Building the Kantorovich potential of four electrons on 8 sites of a kagome lattice

A finite lattice model has four electrons, at most one per site. Along two unit vectors at 60°, the sites are A (3,0), B (2,1), C (1,2), D (3,2), E (2,3), F (0,4), G (1,4), H (0,5):

    A
   B
  C   D
     E
  F G
   H

The gate-screened pair energy 100(1/r − 1/√(r² + 16)) is rounded to w = 76, 35, 28, 17, 13, 10, 9, 6 at squared distances r² = 1, 3, 4, 7, 9, 12, 13, 19. The mean occupations are ρ = A 0.45, B 0.5, C 0.4, D 0.95, E 0.7, F 0.3, G 0.4, H 0.3. A plan is a mixture of configurations (lists of occupied sites) with these means, and V is the least mean repulsion of any plan. No quantum state with these occupations has less.

The pair energies are
   B  C  D  E  F  G  H
A 76 28 28 17  9 10  6
B    76 35 28 17 17 10
C       28 35 35 28 17
D          76 17 28 13
E             35 76 28
F                76 76
G                   76

Given any potential u on the sites, call a configuration's repulsion minus its sum of u its net energy. If c is the lowest of the 70 net energies, averaging gives V ≥ c + Σ u_i ρ_i. Start from the Hartree potential Σ_{j≠i} w_ij ρ_j, rounded: u = A 96, B 132, C 129, D 115, E 157, F 120, G 150, H 100. The lowest is ACEH, with c = 131 − 96 − 129 − 157 − 100 = −351, so V ≥ −351 + 505.95 = 154.95.

If every lowest configuration has at most k electrons in a set S, but ρ(S) > k, raising u on S by δ gains δ(ρ(S) − k), until a fuller configuration ties. Each step scans many sets for an S with a large gain. It lists the configurations that are lowest, then one that ties with them soonest and its present net energy.
1. S = DE has ρ = 1.65 but gets 1 from ACEH. BDEF has 2 there, at 208 − 132 − 115 − 157 − 120 = −316, so δ = 35. Now u = (96, 132, 129, 150, 192, 120, 150, 100), c = −386, V ≥ 177.7.
2. S = ADEG has ρ = 2.5 but gets 2 from ACEH, BDEF. ADEF has 3 there, at 182 − 96 − 150 − 192 − 120 = −376, so δ = 10. Now u = (106, 132, 129, 160, 202, 120, 160, 100), c = −406, V ≥ 182.7.
3. S = DEGH has ρ = 2.35 but gets 2 from ACEH, ADEF, BDEF. BDEH has 3 there, at 190 − 132 − 160 − 202 − 100 = −404, so δ = 2. Now u = (106, 132, 129, 162, 204, 120, 162, 102), c = −410, V ≥ 183.4.
4. S = CDE has ρ = 2.05 but gets 2 from ACEH, ADEF, BDEF, BDEH. CDEH has 3 there, at 197 − 129 − 162 − 204 − 102 = −400, so δ = 10. Now u = (106, 132, 139, 172, 214, 120, 162, 102), c = −430, V ≥ 183.9.
5. S = DEG has ρ = 2.05 but gets at most 2 from ACEH, ADEF, BDEF, BDEH, CDEH. BDEG has 3 there, at 260 − 132 − 172 − 214 − 162 = −420, so δ = 10. Now u = (106, 132, 139, 182, 224, 120, 172, 102), c = −450, V ≥ 184.4.
6. S = ABC has ρ = 1.35 but gets 1 from ADEF, BDEF, BDEG, BDEH, CDEH. ACDG has 2 there, at 150 − 106 − 139 − 182 − 172 = −449, so δ = 1. Now u = (107, 133, 140, 182, 224, 120, 172, 102), c = −451, V ≥ 184.75.
7. S = ABCE has ρ = 2.05 but gets 2 from ACDG, ADEF, BDEF, BDEG, BDEH, CDEH. ACEG has 3 there, at 194 − 107 − 140 − 224 − 172 = −449, so δ = 2. Now u = (109, 135, 142, 182, 226, 120, 172, 102), c = −455, V ≥ 184.85.

The lowest configurations can now be mixed into ρ, and such a plan attains the bound:
probability | configuration | repulsion | sum of u
0.3 | ACDG | 28 + 28 + 10 + 28 + 28 + 28 = 150 | 605
0.25 | BDEH | 35 + 28 + 10 + 76 + 13 + 28 = 190 | 645
0.2 | BDEF | 35 + 28 + 17 + 76 + 17 + 35 = 208 | 663
0.1 | ADEF | 28 + 17 + 9 + 76 + 17 + 35 = 182 | 637
0.05 | ACEG | 28 + 17 + 10 + 35 + 28 + 76 = 194 | 649
0.05 | BDEG | 35 + 28 + 17 + 76 + 28 + 76 = 260 | 715
0.05 | CDEH | 28 + 35 + 17 + 76 + 13 + 28 = 197 | 652
Hence V = 0.3·150 + 0.25·190 + 0.2·208 + 0.1·182 + 0.05·194 + 0.05·260 + 0.05·197 = 184.85, which is 68 below the mean field, Σ_{i<j} w_ij ρ_i ρ_j ≈ 252.85. Relative to that 68, the gap was 44% initially, 3.2% after step 2, 1.4% after step 4 and 0.15% after step 6.

An error in the potential leaves the bound valid, at this price:
change | a lowest configuration | change in c | change in Σ u_i ρ_i | loss
u_D + 5 | ACDG | −5 | 4.75 | 0.25
u_D − 5 | ACEG | 0 | −4.75 | 4.75
u_B + 5 | BDEF | −5 | 2.5 | 2.5
u_B − 5 | ACDG | 0 | −2.5 | 2.5
u_C + 5 | ACDG | −5 | 2 | 3
u_C − 5 | ADEF | 0 | −2 | 2
u_F + 5 | ADEF | −5 | 1.5 | 3.5
u_F − 5 | ACDG | 0 | −1.5 | 1.5